Three electrons in a triple well, in one dimension

Three electrons (ħ = m = 1) move in the continuum on the whole line, in the potential v(x) = −5 exp(−(x + 2.5)²) − 5 exp(−x²) − 5.5 exp(−(x − 2.5)²). They have the softened Coulomb repulsion w(r) = 2/√(r² + 0.25). E is the lowest doublet, and E′ the lowest quartet.

Bounds, including those on v, orbital energies and Onsager's cost, are rounded outwards (lower ones down, upper ones up). Gaps come from the printed numbers.

Cutting the line at ±6 with Neumann conditions can only lower E, and v ≥ −0.001 outside. With one, two or three electrons out there, their repulsion dropped and the rest bounded as below, the energy is at least −7.366 − 0.001 = −7.367, −4.100 − 2 × 0.001 = −4.102 or −3 × 0.001 = −0.003. So a lower bound for |x| < 6 holds on the whole line, up to −7.367.

Inside the cuts, orbitals 1 to 4 have energies of at least −4.100, −3.770, −3.612, −2.012. Dropping w gives E ≥ −2 × 4.100 − 3.770 = −11.970.

Onsager: w is positive definite, so the three electrons with countercharges 0.8, 0.7 and 0.9 at −2.5, 0 and 2.5 have energy ≥ 0, self-terms included. In place of their repulsion, v gains 0.8w(|x + 2.5|) + 0.7w(|x|) + 0.9w(|x − 2.5|), at a cost of ½(3 + 0.8² + 0.7² + 0.9²)w(0) + 1.19w(2.5) + 0.72w(5) ≤ 11.101. The new levels inside the cuts give E ≥ −2 × 0.406 − 0.283 − 11.101 = −12.196, worse than dropping w.

A preliminary trial state gives E ≤ −9.4. Bazley's inequality w ≥ P[P(w + c)⁻¹P]⁻¹P − c holds for any projection P and shift c > 0. If P keeps the orbital products with energy under the cutoff −9.4 + 3c, all others stay at or above −9.4, and a finite matrix gives the bound. Projected singly, the pairs in the orbitals (1,1,2), even or odd under exchange, would trade means for harmonic means:
pair | number | ⟨w⟩ | 1/⟨1/(w + 0.2)⟩ − 0.2
(1,1) even | 1 | 2.758 | 2.317
(1,2) odd | 1.5 | 0.811 − 0.110 ≈ 0.701 | 0.619
(1,2) even | 0.5 | 0.811 + 0.110 ≈ 0.921 | 0.671
First order is about −11.970 + 2.758 + 1.5 × 0.701 + 0.5 × 0.921 ≈ −7.700. The cutoff −8.8 keeps 26 doublets and gives −9.414. The best trial state's main configurations in the first eight orbitals have these uncertified weights.
orbitals | energy | in that matrix's lowest state | in the best trial state
(1,2,2) | −4.100 − 2 × 3.770 = −11.640 | 0.2779 | 0.3171
(1,2,3) | −4.100 − 3.770 − 3.612 = −11.482 | 0.3365 | 0.2806
(1,3,3) | −4.100 − 2 × 3.612 = −11.324 | 0.1984 | 0.2266
(1,1,3) | −2 × 4.100 − 3.612 = −11.812 | 0.0720 | 0.0658
(1,1,2) | −2 × 4.100 − 3.770 = −11.970 | 0.0436 | 0.0413
(2,2,3) | −2 × 3.770 − 3.612 = −11.152 | 0.0342 | 0.0319
(2,3,3) | −3.770 − 2 × 3.612 = −10.994 | 0.0151 | 0.0143
all others | – | 0.0223 | 0.0224

Rayleigh–Ritz with walls at ±6 gives upper bounds, and gaps are relative to w's effect, 2.57.
c | cutoff | Neumann states | lower | upper | gap | time
0.2 | −8.8 | 26 | −9.414 | −9.391 | 0.89% | 50 ms
0.7 | −7.3 | 63 | −9.4025 | −9.3994 | 0.12% | 60 ms
1.5 | −4.9 | 164 | −9.40094 | −9.40057 | 0.014% | 90 ms
3 | −0.4 | 547 | −9.400757 | −9.400694 | 0.0025% | 0.25 s
5 | 5.6 | 1360 | −9.400728 | −9.400707 | 0.00082% | 1.8 s
At the fixed cutoff −0.4, c = 0.15 gives −9.400838, c = 1.5 gives −9.400780, c = 3 gives −9.400757 and c = 3.3 gives only the omitted states' −0.4 − 3 × 3.3 = −10.3. Altogether −9.400728 ≤ E ≤ −9.400707.

The same method encloses the other state.
state | bound without w (inside the cuts) | main orbitals and weight | lower | upper | minus E
lowest quartet | −11.482 | (1,2,3), 98% | −9.387437 | −9.387423 | [0.013270, 0.013305]

Other repulsions give:
w | E | E′ − E
0.2/√(r² + 0.25) | [−11.56324, −11.56288] | [0.29640, 0.29678]
0.5/√(r² + 0.25) | [−11.06083, −11.06008] | [0.11228, 0.11305]
1/√(r² + 0.25) | [−10.46018, −10.45995] | [0.03798, 0.03824]
3/√(r² + 0.25) | [−8.37866, −8.37861] | [0.00623, 0.00632]